A bound from hypervirial identities for a quadratic-plus-sextic potential in two dimensions

(a) A particle in two dimensions has H = −∇² + V with V = r⁶/2 − r²/2 (ħ²/2m = 1). E₀ is its lowest energy with angular momentum ℓ = 1. Bound E₀ from below using only the relations between the moments of an eigenstate.
(b) As in (a), with ℓ = 2.
(c) As in (a), with ℓ = 3.

Bounds are rounded outwards (lower ones down, upper ones up). Gaps and percentages come from the rounded numbers as printed.

(a) Writing ψ = re^(iθ)f(r) makes f a radial function in 4 dimensions, with ∇²f = f″ + 3f′/r and weight r³.

In an eigenstate the commutator of H with rⁿ⁺¹ d/dr averages to zero. Eliminating f′² by the equation of motion leaves E⟨rⁿ⟩ = ⟨rⁿV + rⁿ⁺¹V′/(2n + 2)⟩ − (n(n − 2)(n + 2)/(4(n + 1)))⟨rⁿ⁻²⟩. A combination of these reads E⟨w⟩ = ⟨wU⟩, and if its weight w(r) is positive then E ≥ inf U.

Here
  n = 2: E⟨r²⟩ = ⟨r⁸ − 2r⁴/3⟩
  n = 4: E⟨r⁴⟩ = ⟨4r¹⁰/5 − 3r⁶/5 − 12r²/5⟩
  n = 6: E⟨r⁶⟩ = ⟨5r¹²/7 − 4r⁸/7 − 48r⁴/7⟩
The weight w = r⁶ − 4r⁴ + 9r²/2 = r²(r² − 2)² + r²/2 gives wU = 5r¹²/7 − 16r¹⁰/5 + 55r⁸/14 + 12r⁶/5 − 69r⁴/7 + 48r²/5, and
  (2r⁴ − 8r² + 9)(U − 81/40) = 10r¹⁰/7 − 32r⁸/5 + 55r⁶/7 + 3r⁴/4 − 123r²/35 + 39/40 = (r² − 1/2)²[(10/7)r²(r² − 2)² + (26/35)(r² − 223/104)² + 89/7280] + (35/32)(r² − 23/70)² ≥ 0
so E₀ ≥ 81/40 > 2.02.

Upper bound. The mean energy of any trial state is at least E₀. The state f = e^(−ar²/2) has ⟨rⁿ⁺²⟩/⟨rⁿ⟩ = (n + 4)/(2a), and kinetic energy 2a. So ⟨H⟩ = 2a + 12/a³ − 1/a, which has a minimum near a = 2.00, and a = 2 gives E₀ ≤ 4 + 3/2 − 1/2 = 5.

A more flexible state does better. Take f = (1 + 2r²)φ with φ = e^(−3r²/2), so that f′/φ = r − 6r³. Averaging over the normalized φ², ⟨rⁿ⁺²⟩/⟨rⁿ⟩ = (n + 4)/6, so ⟨r²⟩ = 2/3, ⟨r⁴⟩ = 2/3, ⟨r⁶⟩ = 8/9, ⟨r⁸⟩ = 40/27 and ⟨r¹⁰⟩ = 80/27. Then
  norm = ⟨4r⁴ + 4r² + 1⟩ = 8/3 + 8/3 + 1 = 19/3
  kinetic = ⟨36r⁶ − 12r⁴ + r²⟩ = 32 − 8 + 2/3 = 74/3
  potential = ⟨2r¹⁰ + 2r⁸ − 3r⁶/2 − 2r⁴ − r²/2⟩ = 160/27 + 80/27 − 4/3 − 4/3 − 1/3 = 53/9
and E₀ ≤ (74/3 + 53/9)/(19/3) = 275/57 < 4.83.

So 2.02 ≤ E₀ ≤ 4.83, a gap of 57% of the height above the bottom of the well (4.96). Numerically (uncertified) E₀ ≈ 4.766. On the same scale the lower bound misses it by 55%, and the upper bounds 5.00 and 4.83 by 4.7% and 1.3%.

(b) Writing ψ = r²e^(2iθ)f(r) makes f a radial function in 6 dimensions, with ∇²f = f″ + 5f′/r and weight r⁵.

Eliminating f′² by the equation of motion leaves E⟨rⁿ⟩ = ⟨rⁿV + rⁿ⁺¹V′/(2n + 2)⟩ − (n(n − 4)(n + 4)/(4(n + 1)))⟨rⁿ⁻²⟩.

Here
  n = 2: E⟨r²⟩ = ⟨r⁸ − 2r⁴/3 + 2⟩
The weight w = r² gives wU = r⁸ − 2r⁴/3 + 2, and
  r²(U − 13/6) = r⁸ − 2r⁴/3 − 13r²/6 + 2 = (r² − 1)²(r⁴ + 11r²/6 + 2) + r⁶/6 ≥ 0
so E₀ ≥ 13/6 > 2.166.

Add
  n = 4: E⟨r⁴⟩ = ⟨4r¹⁰/5 − 3r⁶/5⟩
  n = 6: E⟨r⁶⟩ = ⟨5r¹²/7 − 4r⁸/7 − 30r⁴/7⟩
The weight w = r⁶ − 9r⁴/2 + 11r²/2 = r²(r² − 9/4)² + 7r²/16 gives wU = 5r¹²/7 − 18r¹⁰/5 + 69r⁸/14 + 27r⁶/10 − 167r⁴/21 + 11, and
  r²(2r⁴ − 9r² + 11)(U − 31/8) = 10r¹²/7 − 36r¹⁰/5 + 69r⁸/7 − 47r⁶/20 + 3187r⁴/168 − 341r²/8 + 22 = (r² − 1)²[(r² − 5/2)²(10r⁴/7 + 14r²/5 + 88/25) + 763r⁴/600 + 59r²/40] + 19r⁸/840 + 7r⁶/120 ≥ 0
so E₀ ≥ 31/8 = 3.875.

Upper bound. The state f = e^(−ar²/2) has ⟨rⁿ⁺²⟩/⟨rⁿ⟩ = (n + 6)/(2a), and kinetic energy 3a. So ⟨H⟩ = 3a + 30/a³ − 3/(2a), which has a minimum near a = 2.29, and a = 5/2 gives E₀ ≤ 15/2 + 48/25 − 3/5 = 441/50 = 8.82.

A more flexible state does better. Take f = (1 + r²)φ with φ = e^(−3r²/2), so that f′/φ = −3r³ − r. Averaging over the normalized φ², ⟨rⁿ⁺²⟩/⟨rⁿ⟩ = (n + 6)/6, so ⟨r²⟩ = 1, ⟨r⁴⟩ = 4/3, ⟨r⁶⟩ = 20/9, ⟨r⁸⟩ = 40/9 and ⟨r¹⁰⟩ = 280/27. Then
  norm = ⟨r⁴ + 2r² + 1⟩ = 4/3 + 2 + 1 = 13/3
  kinetic = ⟨9r⁶ + 6r⁴ + r²⟩ = 20 + 8 + 1 = 29
  potential = ⟨r¹⁰/2 + r⁸ − r⁴ − r²/2⟩ = 140/27 + 40/9 − 4/3 − 1/2 = 421/54
and E₀ ≤ (29 + 421/54)/(13/3) = 1987/234 < 8.492.

So 3.875 ≤ E₀ ≤ 8.492, a gap of 54% of the height above the bottom of the well (8.61). Numerically (uncertified) E₀ ≈ 8.4138. On the same scale the lower bounds 2.166 and 3.875 miss it by 73% and 53%, and the upper bounds 8.820 and 8.492 by 4.7% and 0.91%.

(c) Writing ψ = r³e^(3iθ)f(r) makes f a radial function in 8 dimensions, with ∇²f = f″ + 7f′/r and weight r⁷.

Eliminating f′² by the equation of motion leaves E⟨rⁿ⟩ = ⟨rⁿV + rⁿ⁺¹V′/(2n + 2)⟩ − (n(n − 6)(n + 6)/(4(n + 1)))⟨rⁿ⁻²⟩.

Here
  n = 2: E⟨r²⟩ = ⟨r⁸ − 2r⁴/3 + 16/3⟩
The weight w = r² gives wU = r⁸ − 2r⁴/3 + 16/3, and
  r²(U − 85/16) = r⁸ − 2r⁴/3 − 85r²/16 + 16/3 = (r⁴ − 4/3)² + 2(r² − 4/3)² + r²/48 ≥ 0
so E₀ ≥ 85/16 > 5.31.

Upper bound. The state f = e^(−ar²/2) has ⟨rⁿ⁺²⟩/⟨rⁿ⟩ = (n + 8)/(2a), and kinetic energy 4a. So ⟨H⟩ = 4a + 60/a³ − 2/a, which has a minimum near a = 2.54, and a = 5/2 gives E₀ ≤ 10 + 96/25 − 4/5 = 326/25 = 13.04.

A more flexible state does better. Take f = (1 + 2r²)φ with φ = e^(−7r²/4), so that f′/φ = r/2 − 7r³. Averaging over the normalized φ², ⟨rⁿ⁺²⟩/⟨rⁿ⟩ = (n + 8)/7, so ⟨r²⟩ = 8/7, ⟨r⁴⟩ = 80/49, ⟨r⁶⟩ = 960/343, ⟨r⁸⟩ = 1920/343 and ⟨r¹⁰⟩ = 30720/2401. Then
  norm = ⟨4r⁴ + 4r² + 1⟩ = 320/49 + 32/7 + 1 = 593/49
  kinetic = ⟨49r⁶ − 7r⁴ + r²/4⟩ = 960/7 − 80/7 + 2/7 = 126
  potential = ⟨2r¹⁰ + 2r⁸ − 3r⁶/2 − 2r⁴ − r²/2⟩ = 61440/2401 + 3840/343 − 1440/343 − 160/49 − 4/7 = 69028/2401
and E₀ ≤ (126 + 69028/2401)/(593/49) < 12.79.

So 5.31 ≤ E₀ ≤ 12.79, a gap of 58% of the height above the bottom of the well (12.9). Numerically (uncertified) E₀ ≈ 12.681. On the same scale the lower bound misses it by 57%, and the upper bounds 13.04 and 12.79 by 2.8% and 0.84%.